Model of an ion on its carrier and first blue sideband: lowest level of a sector

A doublet (σz = ±1, σ₊ = σ₋† = |↑⟩⟨↓|) couples to an untruncated oscillator a. In units of a's quantum,
H = a†a + 0.25σz + (σ₊ + σ₋) + (a†σ₊ + aσ₋).
Enclose the lowest energy E among the states that H connects to |0,↑⟩ (no quanta).

Bounds are rounded outwards (lower ones down, upper ones up). Gaps, misses and percentage errors come from the printed numbers.

aσ₋ annihilates |0,↑⟩, and σ₋ and a†σ₊ alternately generate |0,↑⟩, |0,↓⟩, |1,↑⟩, |1,↓⟩, |2,↑⟩, …. In this chain d(n) = ⟨n|H|n⟩ and β(n) = ⟨n−1|H|n⟩², counting sites from 0.
|j,↑⟩: d(2j) = j + 0.25, β(2j) = j.
|j,↓⟩: d(2j+1) = j − 0.25, β(2j+1) = 1.
Thus d = 0.25, −0.25, 1.25, 0.75, 2.25, 1.75, 3.25, 2.75, … and β = 0, 1, 1, 1, 2, 1, 3, 1, ….

For any weight q > 0, a link can lower the energy by at most qψ(n)² + (β/q)ψ(n−1)², by a completed square. So H ≥ diag R, with R(n) = d(n) − q(n) − β(n+1)/q(n+1) and q(0) = 0. The weights q(2j) = j and q(2j+1) = 0.5 give
R(2j) = j + 0.25 − j − 2 = −1.75,
R(2j+1) = j − 0.25 − 0.5 − 1 = j − 1.75.
So R = −1.75, −1.75, −1.75, −0.75, −1.75, … and E ≥ R(0) = −1.75.

Now keep sites 0 to 6 exact. For the tail, q(2j) = 0.8j and q(2j+1) = 1.6 give
R(2j) = j + 0.25 − 0.8j − 0.625 = 0.2j − 0.375,
R(2j+1) = j − 0.25 − 1.6 − 1.25 = j − 3.1.
Beyond site 6, R(n) ≥ R(7) = −0.1 ≥ x = −1.377, so there the pivots of H − x, eliminated inwards by p(n) = d(n) − x − β(n+1)/p(n+1), are at least q(n). From q(7) = 1.6, rounding down:
p(6): 4.627 − 1/1.6 → 4.002
p(5): 3.127 − 3/4.002 → 2.377
p(4): 3.627 − 1/2.377 → 3.206
p(3): 2.127 − 2/3.206 → 1.503
p(2): 2.627 − 1/1.503 → 1.961
p(1): 1.127 − 1/1.961 → 0.617
p(0): 1.627 − 1/0.617 → 0.006
All are positive, so E ≥ −1.377. The state ψ = (31, −50, 26, −17, 7, −3, 1) has Σψ² = 4485 and Σdψ² = 240.25 − 625 + 845 + 216.75 + 110.25 + 15.75 + 3.25 = 806.25, and the links subtract 2(1550√1 + 1300√1 + 442√1 + 119√2 + 21√1 + 3√3) ≥ 6972.9, so ⟨H⟩ ≤ (806.25 − 6972.9)/4485 ≤ −1.374.

The coupling lowers the level by S = d(1) − E ≈ 1.13. Each row is a separate certificate, whose pivots keep more digits than the worked ones.
last site kept | lower (pivots) | upper (chain cut there) | gap/S | time
1 | −2.10 (tail) | −1.03 | 0.95 | 2 ms
2 | −2.10 (tail) | −1.29 | 0.72 | 2 ms
4 | −1.3784 | −1.3710 | 0.0065 | 2 ms
6 | −1.37553 | −1.37530 | 2.0e-4 | 2 ms
8 | −1.3754016 | −1.3753989 | 2.4e-6 | 2 ms
10 | −1.375399804 | −1.375399786 | 1.6e-8 | 3 ms
(tail): set by the least R further out.

The bound −1.75 misses by 33% of S, of which 18% is ⟨R⟩ − R(0) and 82% the dropped squares. Uncertified, ⟨a†a⟩ ≈ 0.241 and ⟨σz⟩ ≈ −0.257.

Second-order perturbation theory about site 1 gives −0.25 − 1/0.5 − 1/1.5 ≈ −2.917, which is too low by 136% of S.

With the couplings scaled by λ, new round weights, and the miss and S taken from each row's upper bound:
λ | bound from the least R | E | its miss/S
0.25 | −0.4125 | [−0.3876, −0.3875] | 18%
0.5 | −0.7500 | [−0.6680, −0.6679] | 20%
1.5 | −3.25 | [−2.22, −2.21] | 53%
2 | −5.05 | [−3.18, −3.17] | 64%
3 | −10.15 | [−5.46, −5.45] | 90%